Replacing the long-range repulsion in a 12-dot piece of the triangular lattice by a short-range lower bound

The dots, with one orbital each, lie on a triangular grid:

     1   2       3   4
       5   6       7   8
 9  10      11  12

The 15 nearest-neighbour bonds are 1–2, 3–4, 5–6, 7–8, 9–10, 11–12, 1–5, 2–5, 2–6, 3–7, 4–7, 4–8, 5–10, 6–11 and 7–12. The Hamiltonian is H = −t Σ hᵢⱼ + U Σ nᵢ↑nᵢ↓ + Σ Vᵢⱼnᵢnⱼ, where hᵢⱼ = Σσ (c†ᵢσ cⱼσ + h.c.) hops along a bond. Here t = 1 and U = 4, so energies are in units of t. The last sum has each pair of dots once. At r spacings apart, Vᵢⱼ is 1.6/r rounded to 0.01.

E₀ is the lowest energy of this finite extended Hubbard model with four electrons. How much of the repulsion can a short-range model keep, while staying below it as an operator?

Bounds are rounded outwards (lower ones down, upper ones up), and the uniform repulsion W is rounded down. Errors come from the printed numbers.

Up to one-body terms the repulsion is ½Σᵢⱼ Vᵢⱼnᵢnⱼ, with Vᵢᵢ = U. Some of its rows are:
dot 1: 4.00, 1.60, 0.53, 0.40, 1.60, 0.92, 0.44, 0.35, 0.80, 0.92, 0.60, 0.46
dot 2: 1.60, 4.00, 0.80, 0.53, 1.60, 1.60, 0.60, 0.44, 0.60, 0.80, 0.80, 0.60
dot 3: 0.53, 0.80, 4.00, 1.60, 0.60, 0.92, 1.60, 0.92, 0.37, 0.46, 0.80, 0.92
dot 4: 0.40, 0.53, 1.60, 4.00, 0.44, 0.60, 1.60, 1.60, 0.30, 0.37, 0.60, 0.80
dot 5: 1.60, 1.60, 0.60, 0.44, 4.00, 1.60, 0.53, 0.40, 0.92, 1.60, 0.92, 0.60
dot 6: 0.92, 1.60, 0.92, 0.60, 1.60, 4.00, 0.80, 0.53, 0.60, 0.92, 1.60, 0.92

Put xᵢ = nᵢ − ρᵢ, with ρ = (0.31, 0.4, 0.3, 0.51, 0.51, 0.28, 0.56, 0.4, 0.15, 0.29, 0.1, 0.19) rounded from the density of H's numerical ground state, so that Σxᵢ = 0; all eigenvalues below are on such neutral vectors. If V − W is positive semidefinite on them, dropping ½x·(V − W)x can only lower the energy. This is Onsager's argument, and it leaves the repulsion W and a one-body potential. The simpler model's ground state, tried in the full H, also gives an upper bound. A uniform on-site W can be as large as V's least eigenvalue, 1.823, whose charge pattern is (0.27, −0.22, 0.03, 0.04, −0.44, 0.52, −0.26, 0.05, −0.14, 0.27, −0.41, 0.29). With W = 1.82, the dropped term's mean in H's numerical ground state is spread over V's eigenvectors as follows.

eigenvalue v | ⟨x²⟩ along it | ½(v − 1.82)⟨x²⟩
1.823 | 0.2965 | 0.0004
1.929 | 0.3764 | 0.021
2.067 | 0.3439 | 0.042
2.137 | 0.3690 | 0.058
2.440 | 0.2923 | 0.091
2.604 | 0.2723 | 0.107
2.939 | 0.2782 | 0.156
3.135 | 0.2701 | 0.178
4.191 | 0.1796 | 0.213
4.447 | 0.1610 | 0.211
6.961 | 0.0244 | 0.063

A small semidefinite program then chooses, for each of three ranges, a W that is positive semidefinite on neutral vectors and makes that mean nearly least, and V − W ⪰ 0 is checked exactly after rounding. The longest-ranged W is not shown. The table has each entry where some W isn't 0.

dot or pair | V | W on-site | W up to one bond
1 | 4.00 | 1.89 | 2.99
2 | 4.00 | 2.24 | 3.03
3 | 4.00 | 1.76 | 2.79
4 | 4.00 | 2.26 | 3.20
5 | 4.00 | 1.92 | 2.75
6 | 4.00 | 1.58 | 2.50
7 | 4.00 | 1.88 | 2.89
8 | 4.00 | 2.01 | 3.00
9 | 4.00 | 2.30 | 3.15
10 | 4.00 | 1.80 | 3.00
11 | 4.00 | 1.22 | 2.47
12 | 4.00 | 2.08 | 2.80
1–2 | 1.60 | 0 | 0.75
1–5 | 1.60 | 0 | 0.54
2–5 | 1.60 | 0 | 0.64
2–6 | 1.60 | 0 | 0.48
3–4 | 1.60 | 0 | 0.68
3–7 | 1.60 | 0 | 0.57
4–7 | 1.60 | 0 | 0.71
4–8 | 1.60 | 0 | 0.75
5–6 | 1.60 | 0 | 0.50
5–10 | 1.60 | 0 | 0.51
6–11 | 1.60 | 0 | 0.37
7–8 | 1.60 | 0 | 0.62
7–12 | 1.60 | 0 | 0.53
9–10 | 1.60 | 0 | 0.79
11–12 | 1.60 | 0 | 0.53

Each interacting model's energy is certified by Cholesky factorization in every spin sector, in about 2.2 s. The best determinant found gives −4.835, which is 0.304 above the last row's upper bound. Errors are measured from that bound, as shares of this correlation energy.

W | largest eigenvalue of V − W | dropped term's mean in H's state | Σ⟨nᵢ↑nᵢ↓⟩ in the simpler model | E₀ ≥ | E₀ ≤ | lower bound's error
none (Hartree) | 6.96 | 3.746 | 0.38 | −9.365 | −3.357 | 1390%
uniform on-site | 5.14 | 1.140 | 0.22 | −6.371 | −4.993 | 405%
on-site | 4.98 | 0.957 | 0.21 | −6.210 | −4.945 | 352%
up to one bond | 2.47 | 0.221 | 0.22 | −5.373 | −5.126 | 77%
up to two bonds | 1.84 | 0.140 | 0.22 | −5.284 | −5.135 | 48%
all of V | 0.00 | 0.000 | 0.22 | −5.140 | −5.139 | –

Cutting V off in the fluctuations x, while keeping the one-body potential, isn't safe. Taking U alone or U and the bonds' Vᵢⱼ as W leaves least eigenvalues of −2.18 and −2.31 in V − W, and gives energies of about −3.217 and −4.832, both above E₀.